Rydberg blockade on a 30-site patch of the kagome lattice, at detuning Δ = 1.5

30 atoms sit on a triangular grid of spacing 1 (dots are empty):
 .   1   2   3   4   5   6   .
   .   7   .   8   .   9   .
10  11  12  13  14  15  16  17
  18   .  19   .  20   .  21
 .  22  23  24  25  26  27   .
   .  28   .  29   .  30   .
A radius of 1.9 blockades 87 pairs. No such pair may be doubly excited. In units of half the Rabi frequency, H = −Σ σˣᵢ − Δk on the allowed configurations, where k counts excited atoms and Δ = 1.5. Bound the lowest energy E₀.

Bounds, including those on Hψ/ψ, ⟨k⟩ and the cliques' levels, are rounded outwards (lower ones down, upper ones up). Widths come from the printed bounds.

Keeping the blockade only inside the cliques {1,2,7}, {3,4,8}, {5,6,9}, {10,11,18}, {12,13,19}, {14,15,20}, {16,17,21}, {22,23,28}, {24,25,29}, {26,27,30} enlarges the space, which can only lower the energy. Each clique is then a superatom whose drive grows as √size, with lowest level −(1.5 + √(2.25 + 4×3))/2 > −2.638, so E₀ ≥ −10×2.638 = −26.38.

Off-diagonal elements are ≤ 0, so E₀ ≥ min Hψ/ψ for any ψ > 0 (Barta). The N(k) configurations with k excitations leave at most F(k) atoms free to be excited. Take ψ = 0.88ᵏ. Then Hψ/ψ (last column) is lowest for an excited set that leaves the most free:
k | N | such a set | its free atoms | F | −k/0.88 − 1.5k − 0.88F ≥
0 | 1 | {} | {1…30} | 30 | −26.4
1 | 30 | {1} | {3,4,5,6,8,9,10,12…30} | 26 | −25.52
2 | 348 | {1,10} | {3,4,5,6,8,9,12…17,19…30} | 24 | −26.4
3 | 2029 | {28,29,30} | {1…21} | 21 | −26.39
4 | 6521 | {1,6,10,17} | {3,4,8,12,13,14,15,19,20,22…30} | 18 | −26.39
5 | 12,072 | {1,3,10,12,22} | {5,6,9,14,15,16,17,20,21,24,25,26,27,29,30} | 15 | −26.39
6 | 13,326 | {1,3,5,10,12,22} | {14,16,17,20,21,24,25,26,27,29,30} | 11 | −25.5
7 | 9087 | {1,3,6,10,12,17,22} | {14,15,20,24,25,26,27,29,30} | 9 | −26.38
8 | 3886 | {1,3,5,10,12,14,22,24} | {16,17,21,26,27,30} | 6 | −26.38
9 | 1002 | {1,3,5,10,12,14,17,22,24} | {26,27,30} | 3 | −26.37
10 | 121 | {1,3,5,10,12,14,16,22,24,26} | {} | 0 | −26.37
So this ψ gives E₀ ≥ −26.40. From above, ψ = 1.6ᵏ weights the rows by N×2.56ᵏ, mostly k = 4 (1.1%), k = 5 (5.2%), k = 6 (14.8%), k = 7 (25.9%), k = 8 (28.3%), k = 9 (18.7%) and k = 10 (5.8%). The unrounded weights give ⟨k⟩ ≥ 7.5384, so E₀ ≤ −(1.5 + 2/1.6)⟨k⟩ ≤ −20.73.

Now let ψ be any function of k. Barta gives E₀ ≥ −26.2 if every ratio r(k) = ψ(k+1)/ψ(k) has F(k)r(k) ≤ 26.2 − 1.5k − k/r(k−1). Rounding each down:
  r(0) = 26.2/30 → 0.8733
  r(1) = (26.2 − 1.5 − 1/0.8733)/26 → 0.9059
  r(2) = (26.2 − 3 − 2/0.9059)/24 → 0.8746
  r(3) = (26.2 − 4.5 − 3/0.8746)/21 → 0.8699
  r(4) = (26.2 − 6 − 4/0.8699)/18 → 0.8667
  r(5) = (26.2 − 7.5 − 5/0.8667)/15 → 0.862
  r(6) = (26.2 − 9 − 6/0.862)/11 → 0.9308
  r(7) = (26.2 − 10.5 − 7/0.9308)/9 → 0.9088
  r(8) = (26.2 − 12 − 8/0.9088)/6 → 0.8995
  r(9) = (26.2 − 13.5 − 9/0.8995)/3 → 0.8981
and finally 26.2 − 15 − 10/0.8981 ≈ 0.065 ≥ 0. This is a tridiagonal eigenproblem with squared off-diagonals (k+1)F(k) = 30, 52, 72, 84, 90, 90, 77, 72, 54, 30. Rayleigh's upper bound replaces F(k) by its mean (k+1)N(k+1)/N(k), giving 30, 2²×348/30 ≈ 46.4, 3²×2029/348 ≈ 52.5, 4²×6521/2029 ≈ 51.4, 5²×12072/6521 ≈ 46.3, 6²×13326/12072 ≈ 39.7, 7²×9087/13326 ≈ 33.4, 8²×3886/9087 ≈ 27.4, 9²×1002/3886 ≈ 20.9, 10²×121/1002 ≈ 12.1.

Barta's and Rayleigh's bounds, each optimized separately, with parameters counted after symmetry and widths relative to the 7.1611 that driving provably gains below −15:
  ψ(k), from the two tridiagonal eigenvalues (10 parameters): [−26.1976, −20.7836], 76%
  a factor per excited atom (16 parameters, 0.3 s): [−26.3746, −21.9261], 62%
  × a function of k (25 parameters, 0.8 s): [−25.3407, −21.9333], 48%
  × a factor per free atom (41 parameters, 2 s): [−23.2865, −22.1097], 16%
  × pair factors at distance 2 in the blockade graph (120 parameters, 48 s): [−22.5468, −22.1440], 5.6%
  eigenvector (all 48,423 configurations, 0.4 s): [−22.1612, −22.1611]

Eigenvectors also give E₀ ≥ −20.3793 at Δ = 1.25 and −24.0435 at 1.75. By concavity in Δ, the ground state's ⟨k⟩ lies between 4(22.1611 − 20.3793) = 7.1272 and 4(24.0435 − 22.1611) = 7.5296.